A quadrilateral in the magnetic field B = 3

The vertices are (0, 0), (5, 1), (1, 3) and (0, 1). Bound the lowest eigenvalue λ₁ of the continuum (−i∇ − A)², with curl A = B and hard walls.

Bounds, including that on |A|, are rounded outwards (lower ones down, upper ones up). Percentages come from the printed bounds.

The flux is 3×7.5/2π = 3.58 quanta. Take A = B(−0.7y + 1, 0.3x − 0.5).

corner | A/B | squared
(0, 0) | (1, −0.5) | 1.25
(5, 1) | (0.3, 1) | 1.09
(1, 3) | (−1.1, −0.2) | 1.25
(0, 1) | (0.3, −0.5) | 0.34

So |A| ≤ 1.12B, and by the triangle inequality no √λₙ moves faster than 1.12 per unit of B. If the bound so carried for level n exceeds Ritz value n − 1, Lehmann–Goerisch restores tight lower bounds below n. Each step thus spends at least one level. At B = 0, where Lehmann–Goerisch starts the chain from Liu's bound on a higher level, 3.2323 ≤ λ₁ ≤ 3.2324. Each row carries one bound to the next field, checks it against the Ritz value below it, and encloses λ₁ there.

at the old B | new B | carried bound | Ritz | λ₁
λ₂₆ ≥ 55.38 | 0.02 | (√55.38 − 0.0224)² ≥ 55.04 | λ₂₅ ≤ 53.27 | 3.232 to 3.233
λ₂₅ ≥ 51.88 | 0.04 | (√51.88 − 0.0224)² ≥ 51.55 | λ₂₄ ≤ 50.62 | 3.232 to 3.233
λ₂₂ ≥ 47.33 | 0.06 | (√47.33 − 0.0224)² ≥ 47.02 | λ₂₁ ≤ 45.96 | 3.232 to 3.233
λ₂₁ ≥ 44.75 | 0.1 | (√44.75 − 0.0448)² ≥ 44.15 | λ₂₀ ≤ 42.92 | 3.233 to 3.234
λ₂₀ ≥ 42.55 | 0.14 | (√42.55 − 0.0448)² ≥ 41.96 | λ₁₉ ≤ 40.72 | 3.234 to 3.235
λ₁₉ ≥ 40.33 | 0.16 | (√40.33 − 0.0224)² ≥ 40.04 | λ₁₈ ≤ 39.48 | 3.234 to 3.235
λ₁₈ ≥ 38.85 | 0.18 | (√38.85 − 0.0224)² ≥ 38.57 | λ₁₇ ≤ 38.12 | 3.235 to 3.236
λ₁₇ ≥ 37.69 | 0.28 | (√37.69 − 0.112)² ≥ 36.32 | λ₁₆ ≤ 35.78 | 3.239 to 3.240
λ₁₆ ≥ 35.48 | 0.38 | (√35.48 − 0.112)² ≥ 34.15 | λ₁₅ ≤ 33.71 | 3.246 to 3.247
λ₁₅ ≥ 33.44 | 0.5 | (√33.44 − 0.1344)² ≥ 31.90 | λ₁₄ ≤ 31.38 | 3.256 to 3.257
λ₁₄ ≥ 31.19 | 0.6 | (√31.19 − 0.112)² ≥ 29.95 | λ₁₃ ≤ 29.68 | 3.267 to 3.268
λ₁₃ ≥ 29.53 | 0.74 | (√29.53 − 0.1568)² ≥ 27.85 | λ₁₂ ≤ 27.55 | 3.285 to 3.286
λ₁₂ ≥ 27.41 | 0.86 | (√27.41 − 0.1344)² ≥ 26.02 | λ₁₁ ≤ 25.80 | 3.304 to 3.305
λ₁₁ ≥ 25.64 | 1.04 | (√25.64 − 0.2016)² ≥ 23.63 | λ₁₀ ≤ 23.51 | 3.337 to 3.338
λ₁₀ ≥ 23.38 | 1.14 | (√23.38 − 0.112)² ≥ 22.30 | λ₉ ≤ 22.09 | 3.358 to 3.359
λ₉ ≥ 22.02 | 1.42 | (√22.02 − 0.3136)² ≥ 19.17 | λ₈ ≤ 18.97 | 3.427 to 3.428
λ₈ ≥ 18.91 | 1.52 | (√18.91 − 0.112)² ≥ 17.94 | λ₇ ≤ 17.77 | 3.455 to 3.456
λ₇ ≥ 17.75 | 1.76 | (√17.75 − 0.2688)² ≥ 15.55 | λ₆ ≤ 15.43 | 3.529 to 3.531
λ₆ ≥ 15.39 | 2.04 | (√15.39 − 0.3136)² ≥ 13.02 | λ₅ ≤ 12.86 | 3.630 to 3.631
λ₅ ≥ 12.84 | 2.22 | (√12.84 − 0.2016)² ≥ 11.43 | λ₄ ≤ 11.24 | 3.702 to 3.703
λ₄ ≥ 11.23 | 2.58 | (√11.23 − 0.4032)² ≥ 8.690 | λ₃ ≤ 8.546 | 3.861 to 3.862
λ₃ ≥ 8.539 | 2.98 | (√8.539 − 0.448)² ≥ 6.121 | λ₂ ≤ 6.058 | 4.063 to 4.064
λ₂ ≥ 6.053 | 3 | (√6.053 − 0.0224)² ≥ 5.943 | λ₁ ≤ 4.075 | 4.07466 to 4.07471

After 23 steps with 521 quintic functions (5.2 s), 4.07466 ≤ λ₁ ≤ 4.07471, a width of 0.0059% of the magnetic shift, which is about 4.07471 − 3.2323 = 0.84241. The Landau bound λ₁ ≥ B reaches 74% of λ₁, and the diamagnetic bound, which is the field-free 3.2323, reaches 79%. Uncertified, the field-free state has the position covariance C ≈ [0.299, 0.010; 0.010, 0.164], so its shift B² det C/tr C ≈ 0.951 in the best linear gauge is 1.13 times the true one.